The low levels of Li₂He₂H₄¹³⁺ as a piece of the square lattice

Nuclei 1–8, of charges 1, 1, 2, 3, 3, 2, 1, 1, are fixed in the xy plane at (0,0), (1,0), (1,1), (2,0), (2,1), (3,0), (3,1) and (4,1), in units of 0.8. An electron in ℝ³, at distances r₁, …, r₈ from them, has H = −½Δ − 1/r₁ − 1/r₂ − 2/r₃ − 3/r₄ − 3/r₅ − 2/r₆ − 1/r₇ − 1/r₈ in atomic units. Which levels lie below −9.68, and in what order?

Bounds are rounded outwards (lower ones down, upper ones up). Gaps come from the printed bounds.

The point group C₂h makes the sites within {1,8}, {2,7}, {3,6} and {4,5} equivalent. Its 4 symmetry sectors are named here by a function that belongs to each, about the centroid, (s) being the invariant one. The second level of (s) is called 2(s). One s orbital on each of the 8 sites spans 4×(s) and 4×(x), and the 24 p orbitals span 8×(s), 8×(x), 4×(z) and 4×(xz).

The table gives the distances Rᵢⱼ and, from their unrounded values, the potential of the other charges Zⱼ and ⟨H⟩ (rounded up) in each nucleus's own 1s orbital.
site | to 1 | to 2 | to 3 | to 4 | to 5 | to 6 | to 7 | to 8 | Σ Zⱼ/Rᵢⱼ | 1s energy
1 | 0 | 0.8 | 1.13 | 1.6 | 1.79 | 2.4 | 2.53 | 3.30 | 8.10 | −7.39
2 | 0.8 | 0 | 0.8 | 0.8 | 1.13 | 1.6 | 1.79 | 2.53 | 12.4 | −9.35
3 | 1.13 | 0.8 | 0 | 1.13 | 0.8 | 1.79 | 1.6 | 2.4 | 10.7 | −12.0
4 | 1.6 | 0.8 | 1.13 | 0 | 0.8 | 0.8 | 1.13 | 1.79 | 11.3 | −15.6

By Birman–Schwinger, the levels below −(4.4)²/2 are as many as the eigenvalues above 4.4 of Σ ZᵢPᵢₙ/n, where Zᵢ is site i's charge and Pᵢₙ projects on its shell n of Sturmians (hydrogen orbitals with exponent 4.4) in the inner product of −½Δ + 9.68. Past shell N, replacing 1/n by 0 can only lower that count, and by 1/(N+1) only raise it. The larger count is finite once 14/(N+1) < 4.4, from N = 3 on. Interval arithmetic gives these numbers of levels in each sector, and of states in all:
N | (s) | (x) | (z) | others | states | time
2 | ≥1 | ≥0 | ≥0 | ≥0 | ≥1 | 10 ms
3 | 1–5 | 0–4 | 0–1 | 0 | 1–10 | 40 ms
4 | 1–3 | 2 | 0–1 | 0 | 3–6 | 60 ms
6 | 2 | 2 | 1 | 0 | 5 | 0.2 s
So exactly 5 states, not counting spin, lie below −9.68.

Moving the exponent from 4.4 until a count changes encloses each level E.
level | N=4 (0.2 s) | N=6 (0.4 s) | N=10 (3.6 s) | functions | last gap/(−E)
1(s) | [−17.8, −15.1] | [−17.14, −16.44] | [−16.99, −16.87] | 880 | 0.7%
2(s) | [−12, −8] | [−11.0, −9.8] | [−10.73, −10.57] | 880 | 2%
1(x) | [−15.0, −11.1] | [−14.1, −12.9] | [−13.76, −13.56] | 880 | 1%
2(x) | [−13.2, −10.5] | [−12.57, −11.84] | [−12.451, −12.384] | 880 | 0.5%
1(z) | [−10.5, −8.7] | [−10.21, −9.88] | [−10.167, −10.148] | 660 | 0.2%
Of 8 pairs of levels in different sectors, these columns order 4, 7 and 8. N = 10 proves 1(s) < 1(x) < 2(x) < 2(s) < 1(z).

The first excitation, to 1(x), costs between 3.11 and 3.43.

With all lengths times 0.5, N = 10 gives 1(s) in [−27.568, −27.523], 1(x) in [−18.794, −18.752], 2(x) in [−17.595, −17.542], 2(s) in [−13.583, −13.524] and 1(z) in [−14.5806, −14.5723]. So on the way 2(s) crosses 1(z).